A nuclear rotor with a frozen quasiparticle at spin 61/2: bounds from sums of squares

A rigid core with rotational constants a_k = 5, 2, 3 carries a fixed angular momentum j = (0, 0, 13/2). Its energy is Σ a_k (S_k − j_k)², less the constant 126.75. On the 62 states of S = 61/2, with [S_x, S_y] = iS_z,
H = 5 S_x² + 2 S_y² + 3 S_z² − 39 S_z.
Bound the lowest eigenvalue E.

Bounds are rounded outwards (lower ones down, upper ones up). Gaps and percentages come from the printed numbers, unless stated otherwise.

A coherent state along the unit vector n has ⟨S_x²⟩ = 915 n_x² + 15.25, so ⟨H⟩ = 4575 n_x² + 1830 n_y² + 2745 n_z² − 1189.5 n_z + 152.5. At n = (0, √0.5775, 0.65), E ≤ 1596.0. At the unrounded minimum the curvatures of ⟨H⟩/S are 34.65 and 180.0, so harmonic fluctuations would lower its 1595.91 by (√180.0 − √34.65)²/4, to 1581.73 (uncertified). With m the projection on the unrounded best n, the states m = 59/2 and 57/2 lie 107 and 212 above m = 61/2, and |⟨61/2|H|57/2⟩| ≈ 51.8. Mixing m ≥ 57/2 gives E ≤ 1583.91, m ≥ 53/2 gives E ≤ 1581.68, m ≥ 45/2 gives E ≤ 1580.94 and m ≥ 29/2 gives E ≤ 1580.83.

Berezin–Lieb. H is an integral over coherent-state projectors, which resolve the identity, of a function found by S_x → 31.5 n_x and S_x² → 31.5·32 n_x² − 15.75. So E is at least that function's minimum on the sphere. The function is 5040 n_x² + 2016 n_y² + 3024 n_z² − 1228.5 n_z − 157.5. Adding −2016 (n² − 1) and completing squares, E ≥ −157.5 + 2016 − 614.25²/1008 ≥ 1484.1.

Real squares. Adding −2 times the Casimir S_x² + S_y² + S_z² = 960.75 gives H − 1921.5 = 3 S_x² + S_z² − 39 S_z. Completing each square, E ≥ 1921.5 − 19.5² ≥ 1541.2. Equality would need the sharp values S_x = 0 and S_z = 19.5, against ΔS_x ΔS_y ≥ |⟨S_z⟩|/2 = 9.75.

Complex squares are positive too, and bring in the commutators:
A = 3.001 S_x + 0.05 iS_y, A†A = 9.006001 S_x² + 0.0025 S_y² − 0.15005 S_z,
B = 1.001 S_z − 19.475, B†B = 1.002001 S_z² − 38.98895 S_z + 379.275625.
With −1.999 times the Casimir,
H − 1920.53925 = 3.001 S_x² + 0.001 S_y² + 1.001 S_z² − 39 S_z = A†A/3.001 + B†B/1.001 + r S_y² − 19.475²/1.001,
where r = 0.001 − 0.05²/3.001 ≈ 0.00017 > 0. So E ≥ 1920.53925 − 19.475²/1.001 ≥ 1541.64.

Diagonalization gives E ≤ 1580.750, which is about 15.2 below the best coherent state's 1595.91. Gaps are shares of that 15.2. The ground state's unrounded moments give ⟨A†A/3.001⟩ ≈ 18, ⟨B†B/1.001⟩ ≈ 21 and ⟨r S_y²⟩ ≈ 0.087. The harmonic estimate is too high by 6.4%. The best sums of squares of polynomials of degree d in the spin give these bounds, beside the (uncertified) moments of their dual solutions. Each row has its own certificate, which isn't printed, so d = 1 can beat the rounded squares above.
d | operators | E ≥ | gap | ⟨S_x²⟩ | ⟨S_y²⟩ | ⟨S_z²⟩ | ⟨S_z⟩ | time
1 | 4 | 1541.739 | 257% | 0.16 | 581.95 | 378.64 | 19.46 | 20 ms
2 | 9 | 1578.803 | 13% | 5.30 | 515.64 | 439.81 | 20.47 | 70 ms
3 | 16 | 1580.426 | 2.1% | 5.95 | 518.20 | 436.60 | 20.40 | 0.2 s
4 | 25 | 1580.688 | 0.41% | 6.12 | 519.75 | 434.88 | 20.36 | 0.5 s
exact | – | 1580.749 | – | 6.16 | 520.17 | 434.42 | 20.35 | –

For other spins, with the linear terms multiplied by S/30.5, the energy, that scale and each method's gap are below. The row S = 61/2 uses the figures above, and the others unrounded ones.
S | E ≤ | scale | Berezin–Lieb | real squares | d = 1 | d = 2
15/2 | 111.8 | 6.16 | 372% | 117% | 110% | 1.6%
15 | 405.7 | 9.16 | 512% | 193% | 188% | 9.8%
61/2 | 1580.8 | 15.2 | 636% | 260% | 257% | 13%
61 | 6123.3 | 29.2 | 659% | 275% | 274% | 6.8%